22 particles with the Coulomb repulsion 1/r in a periodic 3D cell

22 identical classical particles lie in a periodic cell of volume 22, which is the primitive cell of a bcc lattice. They and their images interact by v(r) = 1/r, in a uniform neutralizing background. Enclose e₀, the least value of the energy per particle e.

Bounds, including those on the frustration, are rounded outwards (lower ones down, upper ones up). Gaps come from the printed bounds.

The edges are 3.057, 3.057, 3.057, and the wave exp(2πik·x) with indices (n₁ n₂ n₃) has k² = q/6.232, where q = n₁² + n₂² + n₃² + n₁n₂ + n₁n₃ + n₂n₃. Take Ewald's split v = s + w with s = erfc(√π r)/r, and let a hat denote the Fourier transform. Then e = b + ½ Σ s(r) + ½ Σ m ŵ(k). The first sum is over a particle's partners and images, averaged over particles, and the second over k ≠ 0, with m = |Σ exp(2πik·x)|²/484. The constant is b = [−ŝ(0) − w(0)]/2 = −1.5. Both sums are nonnegative, and a particle's own images give 2.36×10⁻¹⁴, so e₀ ≥ −1.5000.

A Bravais lattice fits if its reciprocal basis has integer indices with determinant ±22. The best found are:
basis | q | first three r (partners) | ½ Σ s | ½ Σ m ŵ | e, at most
(1 0 2) (1 −3 0) (3 −1 −2) | 7, 7, 7 | 1.015 (2), 1.049 (2), 1.12 (2) | 0.0297775 | 0.0327082 | −1.437514
(3 −1 −1) (1 0 2) (0 3 −1) | 6, 7, 7 | 0.989 (2), 1.04 (2), 1.076 (2) | 0.0331 | 0.0372 | −1.4297
(1 2 −2) (1 0 2) (2 −3 −1) | 5, 7, 9 | 0.949 (2), 1.028 (2), 1.088 (2) | 0.0382 | 0.0467 | −1.4151
(1 −2 −1) (2 1 −3) (2 −2 2) | 5, 7, 8 | 0.918 (2), 1.015 (2), 1.157 (2) | 0.0415 | 0.0484 | −1.4101
The best of 304 numerical descents is lower by 7.4×10⁻⁵. A particle's nearest partners average 2 at 1.01–1.02, 2 at 1.06, 2 at 1.10, 2 at 1.16, 2 at 1.23 and 2 at 1.32, and its verified energy gives e₀ ≤ −1.437588.

Following Delsarte and Yudin, move a function g(x) = Σ g_k cos(2πk·x)/22 from the first sum to the second. Both stay nonnegative if g lies below s summed over images and g_k ≥ −ŵ(k), and the bound rises by [g₀ − g(0)]/2. Linear programs find g, and Taylor bounds on boxes prove the inequality. Gaps are relative to the 0.0624 between b and the upper bound. Unused waves have g_k = 0, so their ½ Σ m ŵ is dropped, which is listed for the best trial on the same scale. The relaxed (dual) optimum can give an unused wave an impossible m ≤ −0.002, and the first with k² < 5.5 is named.
q up to | waves | lower bound | gap | dropped | violated | seconds
2 | 18 | −1.4921 | 87% | 52% | m(2 0 −1) = −0.23 | 0.2
4 | 54 | −1.4782 | 65% | 52% | m(2 1 −1) = −0.13 | 0.2
7 | 134 | −1.4628 | 40% | 13% | m(3 1 −1) = −0.083 | 0.3
15 | 368 | −1.44496 | 12% | under 0.1% | m(4 0 0) = −0.11 | 0.5
22 | 626 | −1.44422 | 11% | under 0.1% | m(5 2 −2) = −0.061 | 1.1
29 | 958 | −1.444199 | 11% | under 0.1% | m(5 3 −4) = −0.016 | 0.9
So −1.444199 ≤ e₀ ≤ −1.437588.

Some waves of the best certificate, with m averaged over those related by symmetry (uncertified; 0 means zero within the solvers' tolerance):
indices | number | q | k | ŵ | ŵ + g_k | m, relaxed | m, trial
(1 0 0) | 12 | 1 | 0.401 | 1.20 | 1.21 | 0 | 0
(1 1 −1) | 6 | 2 | 0.567 | 0.362 | 0.352 | 0 | 6×10⁻⁵
(2 0 −1) | 24 | 3 | 0.694 | 0.146 | 0.128 | 0 | 0
(2 0 0) | 12 | 4 | 0.801 | 0.0660 | 0.0472 | 0 | 0
(2 1 −1) | 24 | 5 | 0.896 | 0.0319 | 0.0166 | 0 | 0
(3 −1 −1) | 8 | 6 | 0.981 | 0.0161 | 0.0031 | 0 | 0
(3 0 −1) | 48 | 7 | 1.060 | 0.00831 | 0 | 0.091 | 0.12
(2 2 −2) | 6 | 8 | 1.133 | 0.00439 | 0 | 0.096 | 0.33
(3 0 0) | 12 | 9 | 1.202 | 0.00236 | 0 | 0.41 | 0
(3 1 −2) | 24 | 9 | 1.202 | 0.00236 | 0 | 0.15 | 0.084
(3 1 −1) | 24 | 10 | 1.267 | 0.00128 | 0 | 0.0060 | 0
(4 1 −2) | 48 | 15 | 1.551 | 6.87×10⁻⁵ | 0.0010 | 0 | 0.042
Over all waves, and from unrounded values, the trial's ½ Σ (ŵ + g_k) m is 35% of the gap, with 16% from (4 1 −2), and its pairs' s − g is the rest.

The infinite bcc crystal has e = −1.4442308. This cell provably frustrates it, by between 3.1×10⁻⁵ and 0.0067 per particle.